Density-matrix bounds for oxaziridine (CH₃NO) as the C–N bond stretches, (6e, 6o)

The model geometry is C1, with these bond lengths in Å: C–N 1.41; C–O 1.38; N–O 1.42; C–H1 1.09; C–H2 1.09; N–H3 1.02. Angles: H1–C–N 120°, H2–C–N 116°, H3–N–C 113°. Dihedrals: O–C–N–H3 98°, H1–C–N–O −106°, H2–C–N–O 107°. From there C–N is set to r = 1.3, 1.41, 1.6, 1.7, 1.8, 2 and 2.2 Å, with the other exactly given coordinates fixed. At each point H is the Coulomb Hamiltonian of 6 electrons in the 6 natural orbitals of a singlet CASSCF/cc-pVDZ solution, with 9 inner orbitals kept full. This finite model is defined by its integrals in double precision, and its lower bounds say nothing about the continuum.

Orbitals at 1.41 Å (main atomic weights):
1: σ(C–N, C–O, C–H); C 2s 26%, H2 1s 26%, C 2p 20%
2: σ(C–N, C–O, C–H); C 2p 41%, N 2p 22%, H2 1s 18%
3: σ(C–N, C–O); C 2p 40%, O 2p 37%
4: σ*(C–N, C–O); C 2p 53%, O 2p 21%
5: σ*(C–N, C–O, C–H); C 2s 38%, H2 1s 16%, C 2p 15%
6: σ*(C–H2); C 2p 43%, H2 1s 37%

E(r) is H's lowest singlet eigenvalue, in millihartree (mEh) from −168.824 hartree. The correlation energy will mean its depth below the restricted Hartree–Fock solution of H that is reached from Φ, the closed-shell determinant of these orbitals with most weight in that state. How do the lower bounds hold up along this path, and do MP2 or coupled cluster fall below them?

Energy bounds are rounded outwards (lower ones down, upper ones up), and MP2, CCSD and CCSD(T) energies towards E. The bounds' gaps, and the percentages that follow, come from the printed numbers.

⟨H⟩ is linear in the one- and two-electron density matrices (the moments), so its minimum under conditions that every state obeys is a lower bound, here certified in interval arithmetic. The minimizing moments are called the optimum. With annihilators a, occupations n = a†a and their total N, ⟨B†B⟩ ≥ 0 for any linear combination B of monomials aa (D), a†a† (Q) or a†a (G). For aaa (T1) or a†aa (T2), the three-electron terms cancel in ⟨B†B + BB†⟩ ≥ 0. The moments are spin-invariant, and obey the sum rules ⟨X(N − 6)⟩ = ⟨XS_z⟩ = 0 for X = 1 or a†a.

Full CI gives the trial state Ψ, which is numerically exact, so the gaps below are the lower bounds' own slack.
r | natural occupations | weight of Φ | correlation energy | E ≤
1.3 Å | 1.99 1.98 1.97 0.03 0.02 0.01 | 0.97 | 61.5 | −51.975
1.41 Å | 1.98 1.98 1.97 0.03 0.02 0.02 | 0.96 | 66.8 | −67.001
1.6 Å | 1.98 1.98 1.94 0.06 0.03 0.02 | 0.95 | 77.5 | −55.901
1.7 Å | 1.98 1.97 1.92 0.08 0.03 0.02 | 0.94 | 84.6 | −42.623
1.8 Å | 1.98 1.98 1.87 0.12 0.03 0.02 | 0.92 | 93.3 | −28.328
2 Å | 1.98 1.98 1.73 0.26 0.03 0.02 | 0.85 | 117 | −2.251
2.2 Å | 1.98 1.98 1.50 0.50 0.03 0.02 | 0.73 | 151 | 17.867

Lower bounds, with each gap as a share of the correlation energy:
r | DQ | DQG | DQG+T1 | DQG+T1+T2
1.3 Å | −181.7 (211%) | −55.61 (5.9%) | −52.467 (0.80%) | −52.025 (0.081%)
1.41 Å | −211.1 (216%) | −71.02 (6.0%) | −67.601 (0.90%) | −67.069 (0.10%)
1.6 Å | −217.4 (208%) | −60.70 (6.2%) | −56.739 (1.1%) | −56.006 (0.14%)
1.7 Å | −208.6 (196%) | −47.87 (6.2%) | −43.605 (1.2%) | −42.744 (0.14%)
1.8 Å | −195.5 (179%) | −34.03 (6.1%) | −29.440 (1.2%) | −28.458 (0.14%)
2 Å | −170.9 (144%) | −8.69 (5.5%) | −3.432 (1.0%) | −2.378 (0.11%)
2.2 Å | −150.3 (111%) | 11.33 (4.3%) | 16.821 (0.69%) | 17.764 (0.068%)
mean seconds | 0.2 | 0.4 | 0.6 | 3.3

Next is the DQG optimum, uncertified. An eigenvalue is the least value of a condition's mean square over B with coefficients of norm 1 (– if above −10⁻⁵).
r | DQG gap | largest difference from Ψ's occupations | T1 eigenvalue | T2 eigenvalue | gap closed by T1
1.3 Å | 3.635 | 0.0023 | −0.0027 | −0.0039 | 86%
1.41 Å | 4.019 | 0.0033 | −0.0030 | −0.0042 | 85%
1.6 Å | 4.799 | 0.0046 | −0.0039 | −0.0053 | 83%
1.7 Å | 5.247 | 0.0055 | −0.0045 | −0.0061 | 81%
1.8 Å | 5.702 | 0.0063 | −0.0051 | −0.0069 | 80%
2 Å | 6.439 | 0.0061 | −0.0063 | −0.0084 | 82%
2.2 Å | 6.537 | 0.0049 | −0.0067 | −0.0093 | 84%

At 1.41 Å, Ψ has the leading weights |222000⟩ 0.965, |220200⟩ 0.0088, |121110⟩ 0.0043 (digits are occupations of that point's natural orbitals, in order). The DQG optimum violates T1, for example on orbitals 1, 2 [σ(C–N, C–O, C–H)], 3 [σ(C–N, C–O)], 5 [σ*(C–N, C–O, C–H)] and 6 [σ*(C–H2)]. Take B₁ = a₆↑a₃↑a₁↑ and B₂ = a₅↑a₃↑a₂↑ (braces are anticommutators).
rounded mean of | Ψ | DQG
{B₁†, B₁} = n₁↑n₃↑n₆↑ + (1−n₁↑)(1−n₃↑)(1−n₆↑) = 1 − n₁↑ − n₃↑ − n₆↑ + n₁↑n₃↑ + n₁↑n₆↑ + n₃↑n₆↑ | 0.0054 | 0.0056
{B₂†, B₂} = n₂↑n₃↑n₅↑ + (1−n₂↑)(1−n₃↑)(1−n₅↑) | 0.0051 | 0.0051
{B₁†, B₂} = [n₃↑ + (1−n₃↑)]a†₁↑a†₆↑a₅↑a₂↑ = a†₁↑a†₆↑a₅↑a₂↑ | −0.0051 | −0.0058
In the last column the cross term's size exceeds the Cauchy–Schwarz limit √(0.0056×0.0051) = 0.0053. For B = B₁ + B₂, ⟨B†B + BB†⟩ = 0.0056 + 0.0051 − 2×0.0058 = −0.0009, against 0.0003 in Ψ. Alone, this 2×2 block gives E ≥ −70.92, closing 2.5% of the gap.

That optimum also violates T2, for example on orbitals 4 [σ*(C–N, C–O)], 5 [σ*(C–N, C–O, C–H)] and 6 [σ*(C–H2)]. Take B₁ = a†₄↓a₆↑a₅↑, B₂ = a†₆↓a₅↑a₄↑ and B₃ = a†₅↓a₆↑a₄↑.
rounded mean of | Ψ | DQG
{B₁†, B₁} = (1−n₄↓)n₅↑n₆↑ + n₄↓(1−n₅↑)(1−n₆↑) = n₄↓ − n₄↓n₅↑ − n₄↓n₆↑ + n₅↑n₆↑ | 0.0107 | 0.0108
{B₂†, B₂} = n₄↑n₅↑(1−n₆↓) + (1−n₄↑)(1−n₅↑)n₆↓ | 0.0047 | 0.0055
{B₃†, B₃} = n₄↑(1−n₅↓)n₆↑ + (1−n₄↑)n₅↓(1−n₆↑) | 0.0045 | 0.0026
{B₁†, B₂} = [n₅↑ + (1−n₅↑)]a†₆↑a†₆↓a₄↓a₄↑ = a†₆↑a†₆↓a₄↓a₄↑ | 0.0021 | 0.0028
{B₁†, B₃} = −[n₆↑ + (1−n₆↑)]a†₅↑a†₅↓a₄↓a₄↑ = −a†₅↑a†₅↓a₄↓a₄↑ | −0.0045 | −0.0048
{B₂†, B₃} = −[n₄↑ + (1−n₄↑)]a†₅↑a†₅↓a₆↓a₆↑ = −a†₅↑a†₅↓a₆↓a₆↑ | −0.0029 | −0.0038
For B = B₁ + B₂ + 3B₃, the last column gives ⟨B†B + BB†⟩ = 0.0108 + 0.0055 + 9×0.0026 + 2×0.0028 − 6×0.0048 − 6×0.0038 = −0.0063, against 0.0157 in Ψ. Alone, this 3×3 block gains next to nothing.

At 2.2 Å, where the DQG gap is largest in mEh, Ψ has the leading weights |222000⟩ 0.732, |220200⟩ 0.244, |202020⟩ 0.0031. The DQG optimum violates T2, for example on orbitals 1 [σ(C–H2)], 3 [mixed], 4 [σ*(C–N)] and 5 [σ*(C–O, C–H2)]. Take B₁ = a†₁↓a₃↓a₃↑ and B₂ = a†₅↑a₄↑a₃↑.
rounded mean of | Ψ | DQG
{B₁†, B₁} = (1−n₁↓)n₃↑n₃↓ + n₁↓(1−n₃↑)(1−n₃↓) = n₁↓ − n₁↓n₃↑ − n₁↓n₃↓ + n₃↑n₃↓ | 0.2531 | 0.2513
{B₂†, B₂} = n₃↑n₄↑(1−n₅↑) + (1−n₃↑)(1−n₄↑)n₅↑ | 0.0024 | 0.0011
{B₁†, B₂} = [n₃↑ + (1−n₃↑)]a†₃↓a†₅↑a₄↑a₁↓ = a†₃↓a†₅↑a₄↑a₁↓ | 0.0160 | 0.0272
In the last column the cross term's size exceeds the Cauchy–Schwarz limit √(0.2513×0.0011) = 0.0166. For B = B₁ − 7B₂, ⟨B†B + BB†⟩ = 0.2513 + 49×0.0011 − 14×0.0272 = −0.0756, against 0.1467 in Ψ. Alone, this 2×2 block gives E ≥ 11.55, closing 3.4% of the gap.

That optimum also violates T1, for example on orbitals 1 [σ(C–H2)], 3 [mixed], 4 [σ*(C–N)] and 5 [σ*(C–O, C–H2)]. Take B₁ = a₅↑a₃↓a₃↑ and B₂ = a₄↑a₃↑a₁↓.
rounded mean of | Ψ | DQG
{B₁†, B₁} = n₃↑n₃↓n₅↑ + (1−n₃↑)(1−n₃↓)(1−n₅↑) = 1 − n₃↑ − n₃↓ − n₅↑ + n₃↑n₃↓ + n₃↑n₅↑ + n₃↓n₅↑ | 0.2540 | 0.2522
{B₂†, B₂} = n₁↓n₃↑n₄↑ + (1−n₁↓)(1−n₃↑)(1−n₄↑) | 0.0023 | 0.0011
{B₁†, B₂} = −[n₃↑ + (1−n₃↑)]a†₃↓a†₅↑a₄↑a₁↓ = −a†₃↓a†₅↑a₄↑a₁↓ | −0.0160 | −0.0272
In the last column the cross term's size exceeds the Cauchy–Schwarz limit √(0.2522×0.0011) = 0.0167. For B = B₁ + 7B₂, ⟨B†B + BB†⟩ = 0.2522 + 49×0.0011 − 14×0.0272 = −0.0747, against 0.1427 in Ψ. Alone, this 2×2 block gives E ≥ 11.48, closing 2.3% of the gap.

MP2, CCSD (iterated from the CISD amplitudes) and CCSD(T) are floating-point values for the same H, on the restricted Hartree–Fock solution that Φ relaxes to. A value below a lower bound is marked with the first rung that shows it. Unmarked values lie above E.
r | HOMO–LUMO gap (hartree) | MP2 | CCSD | CCSD(T)
1.3 Å | 1.18 | −35.1 | −51.787 | −51.929
1.41 Å | 1.09 | −48.3 | −66.78 | −66.943
1.6 Å | 0.84 | −33.0 | −55.57 | −55.812
1.7 Å | 0.72 | −16.5 | −42.20 | −42.513
1.8 Å | 0.61 | 2.1 | −27.78 | −28.202
2 Å | 0.46 | 41.0 | −1.42 | −2.189
2.2 Å | 0.34 | 81.2 | 18.94 | 17.40 < DQG+T1+T2
CCSD(T) is below this H's exact energy at 2.2 Å, by at least 17.764 − 17.40 = 0.364 mEh (0.24% of the correlation energy).

One point's lower bound and another's upper bound enclose E(2.2 Å) − E(1.41 Å), which the trial energies put at 84.868.
conditions | at least | at most | width over that
DQG | 11.33 − (−67.001) = 78.331 | 17.867 − (−71.02) = 88.887 | 12%
DQG+T1 | 16.821 − (−67.001) = 83.822 | 17.867 − (−67.601) = 85.468 | 1.9%
DQG+T1+T2 | 17.764 − (−67.001) = 84.765 | 17.867 − (−67.069) = 84.936 | 0.20%
DQG proves that 1.41 Å is the lowest of these points in this orbital space, whereas DQ cannot rule out 1.3 Å, 1.6 Å, 1.7 Å, 1.8 Å, 2 Å or 2.2 Å.